Weighted clusters for the spin-1/2 XXZ model in a field on a bond-depleted simple cubic lattice, J = (1, 1, 1), Δ = 0.5, h = 2

Spins 1/2 sit on an infinite simple cubic lattice with 1/6 of its bonds removed. Its 3D cell has eight sites (A1 to A4, B1 to B4), and B3(1,0,0) is B3 shifted by (1,0,0) cells. Each cell's 20 bonds form three symmetry classes:
class 1, J₁ = 1: A1–B3, A1–B3(1,0,0), A2–B2, A2–B2(1,0,0), A3–B1, A3–B1(−1,0,0), A4–B4, A4–B4(−1,0,0) (making chains)
class 2, J₂ = 1: A1–B1, A1–B4, A2–B1, A2–B4, A3–B2, A3–B3, A4–B2, A4–B3 (making squares)
class 3, J₃ = 1: A1–A3(1,0,1), A1–A4(0,−1,0), A2–A3(1,1,0), A2–A4(0,0,−1) (making squares)
H = Σ J (SˣᵢSˣⱼ + SʸᵢSʸⱼ + Δ SᶻᵢSᶻⱼ) − h Σ Sᶻᵢ counts each bond once, with Δ = 0.5, h = 2 and ħ = 1. Bound the ground-state energy per site, e.

Bounds are rounded outwards (lower ones down, upper ones up), and the levels in the term-by-term sum down; a tiny safety margin can shift even round values. Unless stated otherwise, gaps and percentages come from the printed numbers.

Let t₁, t₂, t₃ be the means of ⟨SˣSˣ + SʸSʸ⟩ over each class, z₁, z₂, z₃ those of ⟨SᶻSᶻ⟩ over each class and m(A), m(B) those of ⟨Sᶻ⟩ over each letter's sites. Then e = t₁ + t₂ + 0.5 t₃ + 0.5 z₁ + 0.5 z₂ + 0.25 z₃ − m(A) − m(B). Let each bond take the field (1/3)|J| from an A site and 0.5 |J| from a B site. One bond splits by its total Sᶻ, with levels −0.125 ± √(0.5² + (1/12)²), −7/24, 13/24 in classes 1 and 2; −0.625, 0.375, −5/24, 11/24 in class 3. Term by term, e ≥ −2 × 0.6319 − (1/2) × 0.625 = −1.5763.

Any state bounds e from above. These repeat a unit along the given cell vectors, perhaps with commuting or disjoint gates on top, so that interval arithmetic can evaluate them on the infinite lattice.
optimized unit | repeated by | e ≤
16 unentangled spins | (1,1,1) (1,0,0) (0,1,−1) | −0.9035
16 spins with 40 commuting gates exp(−iθSᶻSᶻ), one a bond, in local axes | (1,1,1) (1,0,0) (0,1,−1) | −0.9454
one 16-site cluster | (1,1,1) (1,0,0) (0,1,−1) | −0.9309
one 16-site cluster joined by four 4-site gates | (1,1,1) (1,0,0) (0,1,−1) | −0.9460

For Anderson's cluster bound, spread one cell's total couplings, 8 for t₁, 8 for t₂, 4 for t₃, 4 for z₁, 4 for z₂, 2 for z₃, −8 for m(A) and −8 for m(B), over the matching terms in a cluster, to make an operator W. Averaged over its symmetry copies, ⟨W⟩ = 8e in the ground state, so e ≥ λ/8 for its lowest eigenvalue λ. The weights can be tuned, and other terms added with weights that cancel over equivalent places, since neither changes that average. These are five of 38 clusters tried with tuned weights, each the best trade-off of bound and simplicity in its size range, except IV, picked as a weaker contrast:
I, A1 with its six neighbours: A1, A4(0,−1,0), A3(1,0,1), B1, B4, B3, B3(1,0,0)
II, A1 with its six neighbours and two further sites: A1, B3, A4(0,−1,0), A3(1,0,1), B3(1,0,0), B1, B4, A3, A4
III, A1 with its six neighbours and five further sites: A1, B1, B4, A2, A4(0,−1,0), A3(1,0,1), B3, B3(1,0,0), A3, A4, A3(1,0,0), A4(1,0,0)
IV, a class-2 square with eight of its twelve neighbours: A1, B1, A2, B4, A3, A4, A3(1,0,0), A4(1,0,0), A4(0,−1,0), A4(0,0,−1), A3(1,1,0), A3(1,0,1)
V, A1 with its six neighbours and seven further sites: A1, B1, B4, A2, A4(0,−1,0), A3(1,0,1), B3, B3(1,0,0), A1(1,0,0), A1(−1,0,0), A3, A4, A3(1,0,0), A4(1,0,0)

The table has certified lower bounds on e, with the number of free weights in brackets. The gap is from a row's best bound to the best trial state's energy, relative to that energy's magnitude, 0.9460.
cluster | sites | bonds by class | equal weights | tuned weights | added pair terms | added three-site terms | gap | seconds
I | 7 | 2+2+2 | −1.3363 | −1.0413 (2) | none free | none free | 10% | 0.5
II | 9 | 4+4+2 | −1.1685 | −1.0109 (10) | −1.0099 (14) | −1.0091 (47) | 6.7% | 0.9
III | 12 | 6+8+2 | −1.0926 | −0.9954 (10) | −0.9910 (16) | −0.9904 (64) | 4.7% | 5
IV | 12 | 4+4+4 | −1.1121 | −1.0189 (2) | −1.0188 (4) | −1.0182 (7) | 7.6% | 4
V | 14 | 8+8+2 | −1.0792 | −0.9904 (13) | −0.9833 (27) | not run | 3.9% | 17
On V, tuned weights close 67% of the gap from −1.0792 and added pair terms 5.3%. The 9 sites of II beat the 12 of IV by 0.0091.

Number the sites of III from 1 to 12. Each row's terms share its weight evenly.
for | terms | equal weight | mean in a ground state of that W | tuned weight
t₁ | 1–7, 1–8 | 8/3 | −0.180 | 3.9
t₁ | 2–9, 2–11, 3–10, 3–12 | 16/3 | −0.265 | 4.1
t₂ | 1–2, 1–3 | 2 | −0.162 | 7.5
t₂ | 2–4, 3–4 | 2 | −0.183 | 0.6
t₂ | 7–9, 7–10, 8–11, 8–12 | 4 | −0.144 | −0.1
t₃ | 1–5, 1–6 | 4 | −0.268 | 4
z₁ | 1–7, 1–8 | 4/3 | −0.087 | 2.2
z₁ | 2–9, 2–11, 3–10, 3–12 | 8/3 | −0.020 | 1.8
z₂ | 1–2, 1–3 | 1 | −0.053 | −0.5
z₂ | 2–4, 3–4 | 1 | 0.039 | 2.4
z₂ | 7–9, 7–10, 8–11, 8–12 | 2 | 0.065 | 2.1
z₃ | 1–5, 1–6 | 2 | −0.127 | 2
m(A) | 1 | −1 | −0.152 | −4.2
m(A) | 4 | −1 | 0.326 | −0.9
m(A) | 5, 6 | −2 | 0.373 | −1
m(A) | 9, 10, 11, 12 | −4 | 0.220 | −1.9
m(B) | 2, 3 | −4 | 0.215 | −5.7
m(B) | 7, 8 | −4 | 0.386 | −2.3
Equal weights let m(A) be −0.152 on site 1 but 0.373 on the equivalent site 5. Tuning gives these two terms the weights −4.2 and −0.50, and both means become 0.161 in a mixture of the tuned W's lowest states. For total Sᶻ = 0, 1, 2, 3, 4, W's lowest levels are −7.6507, −7.8485, −7.9641, −7.9633, −7.7740, and no other sector goes below the least of them. With these rounded weights, interval Cholesky factorization proves W ≥ −7.9641, so e ≥ −0.9956. The table's −0.9954 comes from a separate certificate, with the weights tuned to seven decimals.

That optimum still tells apart operators that the lattice makes equivalent. Added terms equalize the sets (a) and (b) in turn, each the best of up to four tried, using two of the six further free weights.
set | added terms | mean just before its turn | weight
(a) | SˣSˣ + SʸSʸ on 1–9, 1–10, 1–11, 1–12 | 0.198 | −1.63
(a) | SˣSˣ + SʸSʸ on 4–9, 4–10, 4–11, 4–12 | 0.236 | 1.63
(b) | Sᶻ₃Sᶻ₉, Sᶻ₂Sᶻ₁₀, Sᶻ₃Sᶻ₁₁, Sᶻ₂Sᶻ₁₂ | 0.047 | 0.46
(b) | Sᶻ₄Sᶻ₇, Sᶻ₄Sᶻ₈ | 0.035 | −0.46
The 18 earlier weights are now 4.36, 3.64, 5.11, 3.49, −0.6, 4, 1.89, 2.11, 2.94, −1.3, 2.36, 2, −5.17, 0.23, −1.02, −2.04, −5.84, −2.16. With this rounding, W ≥ −7.9302, so e ≥ −0.9913, a gain of 0.0043. With unrounded weights, the two steps bring 92% and 8% of the gain. The table's −0.9910 comes from a separate certificate, with all 16 free weights tuned to seven decimals.

The best lower bound is the table's entry for V with added pair terms, whose certificate isn't printed. So −0.9833 ≤ e ≤ −0.9460, which is 0.0425 to 0.0798 below the unentangled state's −0.9035. Diagonalizing 16 sites with periods (1,1,−1) (1,0,1) (0,1,0) gives an uncertified −0.7886, which the upper bound rules out for the infinite lattice.
uncertified mean | optimum of cluster V | best trial state | difference × coefficient in e
t₁ | −0.2033 | −0.1920 | 0.0113
t₂ | −0.2043 | −0.1929 | 0.0114
t₃ | −0.2523 | −0.2252 | 0.0136
z₁ | 0.0231 | 0.0329 | 0.0049
z₂ | 0.0230 | 0.0340 | 0.0055
z₃ | −0.0114 | 0.0045 | 0.0040
m(A) | 0.1709 | 0.1752 | −0.0043
m(B) | 0.2988 | 0.3080 | −0.0092
The last column adds up to 0.0372, which differs from cluster V's gap of 0.0373 owing to rounding.

Retuning cluster III, without added terms, at other values of h gives these bounds, beside some of its uncertified means:
h | e ≥ | m(A) | m(B)
0.5 | −0.7732 | 0.03 | 0.10
1 | −0.8192 | 0.06 | 0.18
1.5 | −0.8944 | 0.11 | 0.25
2.5 | −1.1261 | 0.20 | 0.35
3 | −1.2826 | 0.30 | 0.40
4 | −1.6876 | 0.50 | 0.50
Used as a trial state at another h, the original ground state has energy e + (−0.5 m(A) − 0.5 m(B))(h − 2), which can't be below that row's bound. Since e ≤ −0.9460, h = 3 gives 0.5 m(A) + 0.5 m(B) ≤ (−1.2826 + 0.9460)/(−1) ≤ 0.337 and h = 1 gives 0.5 m(A) + 0.5 m(B) ≥ (−0.8192 + 0.9460)/1 ≥ 0.126.